Ground-state bootstrap of a soft mode with two components

On the whole of ℝ², with ħ = 1, H = ½(p_x² + p_y²) + V and
  V = 0.5(x² + y²) + 0.1(x² + y²)² + 0.25(x² + y²)³ + 0.5x − 0.5x².
Bound the ground energy E₀ on both sides.

Bounds, including derived ones, are rounded outwards (lower ones down, upper ones up). Widths and growth factors come from the printed numbers, and keep two significant digits.

Expanded, V = 0.25x⁶ + 0.75x⁴y² + 0.75x²y⁴ + 0.25y⁶ + 0.1x⁴ + 0.2x²y² + 0.1y⁴ + 0.5y² + 0.5x. The ground state is invariant under y → −y. The partial derivatives of V are
  V_x = 1.5x⁵ + 3x³y² + 1.5xy⁴ + 0.4x³ + 0.4xy² + 0.5
  V_y = 1.5x⁴y + 3x²y³ + 1.5y⁵ + 0.4x²y + 0.4y³ + y
Stationarity, ⟨[H, O]⟩ = 0, gives
  O = xp_x: ⟨p_x²⟩ = 1.5⟨x⁶⟩ + 3⟨x⁴y²⟩ + 1.5⟨x²y⁴⟩ + 0.4⟨x⁴⟩ + 0.4⟨x²y²⟩ + 0.5⟨x⟩
  O = yp_y: ⟨p_y²⟩ = 1.5⟨x⁴y²⟩ + 3⟨x²y⁴⟩ + 1.5⟨y⁶⟩ + 0.4⟨x²y²⟩ + 0.4⟨y⁴⟩ + ⟨y²⟩
  O = p_x: 1.5⟨x⁵⟩ + 3⟨x³y²⟩ + 1.5⟨xy⁴⟩ + 0.4⟨x³⟩ + 0.4⟨xy²⟩ + 0.5 = 0
So E₀ = ⟨ε⟩, with ε = x⁶ + 3x⁴y² + 3x²y⁴ + y⁶ + 0.3x⁴ + 0.6x²y² + 0.3y⁴ + y² + 0.75x.

Every state has ⟨O†O⟩ ≥ 0, and the ground state also has ⟨O†[H, O]⟩ ≥ 0, as O cannot lower its energy. For O = ∂_x + W, with a polynomial W, these are ⟨P⟩ ≥ 0 and ⟨N⟩ ≥ 0, where
  P = xV_x + W² − W_x, N = ½V_xx − 2WV_x + 0.5|∇W|², and likewise in the other variables.

From below:
  O = ∂_x + 0.33 + 1.1x − 0.08x² − 0.01y² + 0.44x³ + 0.53xy²: P₁ = 1.6936x⁶ + 3.4664x⁴y² + 1.7809x²y⁴ − 0.0704x⁵ − 0.0936x³y² − 0.0106xy⁴ + 1.3744x⁴ + 1.5676x²y² + 0.0001y⁴ + 0.1144x³ + 0.3278xy² − 0.1628x² − 0.5366y² + 1.386x − 0.9911
  O = ∂_y + 1.5y − 0.07xy + 0.28x²y + 0.35y³: P₂ = 1.5784x⁴y² + 3.196x²y⁴ + 1.6225y⁶ − 0.0392x³y² − 0.049xy⁴ + 1.2449x²y² + 1.45y⁴ − 0.21xy² − 0.28x² + 2.2y² + 0.07x − 1.5
  ε − 0.492P₁ − 0.486P₂ − 0.004V_x = 0.1667488x⁶ + 0.5274288x⁴y² + 0.5705412x²y⁴ + 0.211465y⁶ + 0.0286368x⁵ + 0.0531024x³y² + 0.0230292xy⁴ − 0.3762048x⁴ − 0.7762806x²y² − 0.4047492y⁴ − 0.0578848x³ − 0.0608176xy² + 0.2161776x² + 0.1948072y² + 0.034068x + 1.2146212
This equals 1.211 + Σ vᵀGv, where the positive pivots of G's Gaussian elimination show that it is a sum of squares:
  v = (xy², x³, y², x², x, 1), G = [0.2285412, 0.1912144, 0.0115146, 0.0155, −0.221, −0.017; 0.1912144, 0.1667488, 0.0110512, 0.0143184, −0.19, −0.0147; 0.0115146, 0.0110512, 0.0032508, 0.0008597, −0.0134088, −0.0020964; 0.0155, 0.0143184, 0.0008597, 0.0037952, −0.0142424, −0.00183; −0.221, −0.19, −0.0134088, −0.0142424, 0.2198376, 0.017034; −0.017, −0.0147, −0.0020964, −0.00183, 0.017034, 0.0036212], pivots ≈ 0.23, 0.0068, 0.0024, 0.0025, 5.6×10⁻⁴, 0.0016
  v = (y³, x²y, y), G = [0.211465, 0.171, −0.204; 0.171, 0.145, −0.168; −0.204, −0.168, 0.199], pivots ≈ 0.21, 0.0067, 8.3×10⁻⁴
Hence E₀ ≥ 1.211.

From above:
  O = ∂_x + 2.5x + 0.1y²: N₃ = −0.3x⁵y² − 0.6x³y⁴ − 0.3xy⁶ − 7.5x⁶ − 15x⁴y² − 7.5x²y⁴ − 0.08x³y² − 0.08xy⁴ + 1.75x⁴ + 2.5x²y² + 0.75y⁴ + 0.6x² + 0.12y² − 2.5x + 3.125
  O = ∂_y + 2.4y − 0.1xy: N₄ = 0.3x⁵y² + 0.6x³y⁴ + 0.3xy⁶ − 7.2x⁴y² − 14.4x²y⁴ − 7.2y⁶ + 0.08x³y² + 0.08xy⁴ + 0.75x⁴ + 2.58x²y² + 1.83y⁴ + 0.2xy² + 0.205x² − 4.195y² − 0.24x + 3.38
  −ε − 0.22N₃ − 0.22N₄ + 0.08V_x = 0.65x⁶ + 1.884x⁴y² + 1.818x²y⁴ + 0.584y⁶ + 0.12x⁵ + 0.24x³y² + 0.12xy⁴ − 0.85x⁴ − 1.7176x²y² − 0.8676y⁴ + 0.032x³ − 0.012xy² − 0.1771x² − 0.1035y² − 0.1472x − 1.3911
This equals −1.81 + Σ vᵀGv:
  v = (xy², x³, y², x², x, 1), G = [0.512, 0.5455, 0.06, 0.123, −0.534, −0.051; 0.5455, 0.65, −0.003, 0.06, −0.635, 0.028; 0.06, −0.003, 0.3344, 0.3652, 0.045, −0.36475; 0.123, 0.06, 0.3652, 0.42, −0.012, −0.404; −0.534, −0.635, 0.045, −0.012, 0.6309, −0.0736; −0.051, 0.028, −0.36475, −0.404, −0.0736, 0.4189], pivots ≈ 0.51, 0.069, 0.26, 0.015, 0.0032, 0.015
  v = (y³, x²y, y), G = [0.584, 0.653, −0.601; 0.653, 0.793, −0.69; −0.601, −0.69, 0.626], pivots ≈ 0.58, 0.063, 0.0024
Hence E₀ ≤ 1.81.

Give weight 1 to x and y and weight 3 to each momentum. Both conditions, for all O up to a total weight, and stationarity, for products of two such O, form a semidefinite program in the moments. Its least and greatest ⟨H⟩ bound E₀, and its duals are checked exactly. The width between the bounds is relative to the zero-point energy, E₀ − min V ≈ 1.56.

constraints | free moments | lower | upper | width | seconds
⟨V⟩ with position moments only | 15 | −0.2990 | none | — | 0.02
weight 3, without ⟨O†[H, O]⟩ ≥ 0 | 14 | 1.216 | none | — | 0.03
weight 3 (12 operators) | 19 | 1.216 | 1.55 | 0.21 | 0.06
weight 4 (21 operators) | 34 | 1.246 | 1.2678 | 0.014 | 0.1
weight 5 (33 operators) | 52 | 1.26060 | 1.26147 | 5.6×10⁻⁴ | 0.3
weight 6 (51 operators) | 70 | 1.2609370 | 1.2609513 | 9.2×10⁻⁶ | 0.9
weight 7 (75 operators) | 97 | 1.26094504 | 1.26094506 | 1.3×10⁻⁸ | 2

Trial states give E₀ ≤ 1.273 (Hartree product) and E₀ ≤ 1.26094505 (44 oscillator states a variable). The bootstrap's upper bound passes the first at weight 4.

With constraints left out at weight 5, each bound's distance from the opposite end of the best interval, [1.26094504, 1.26094505], grows by the factor in brackets:

restriction | lower | upper
momenta appear in no product | 1.2562 (×14) | 1.55 (×550)
no O above weight 3 mixes variables | 1.248 (×38) | 1.345 (×160)
⟨O†O⟩ only without momenta | 0.86 (×1200) | 1.312 (×97)
no O of weight 5 acts on x | 1.2523 (×25) | 1.2668 (×11)
no O of weight 5 acts on y | 1.2528 (×24) | 1.2674 (×12)

The same constraints bound other means. The further columns are uncertified.

mean of | certified at weight 5 | a loose optimum at weight 3, without ⟨O†[H, O]⟩ ≥ 0 | Hartree product state
x | [−0.1883, −0.1871] | −0.19 | −0.18
x² | [0.33300, 0.33385] | 0.33 | 0.33
y² | [0.26626, 0.26688] | 0.27 | 0.26
x²y² | [0.07940, 0.07974] | 0.089 | 0.086
x⁴ | [0.2882, 0.2894] | 0.32 | 0.28
p_x² | [0.88058, 0.88146] | 0.85 | 0.89

The covariance of x² and y² is in [−0.00970, −0.00892], so they are anticorrelated. O = y + 0.04xy − 0.08x²y − 0.07y³ has zero mean, ⟨O[H, O]⟩ ≤ 0.4192 and ⟨O²⟩ ≥ 0.2252, so E₁ − E₀ ≤ 1.862 (diagonalization gives 1.646). The variance of x is at least 0.297, so the dipole sum rule makes its polarizability at least 4 × 0.297² ≥ 0.352.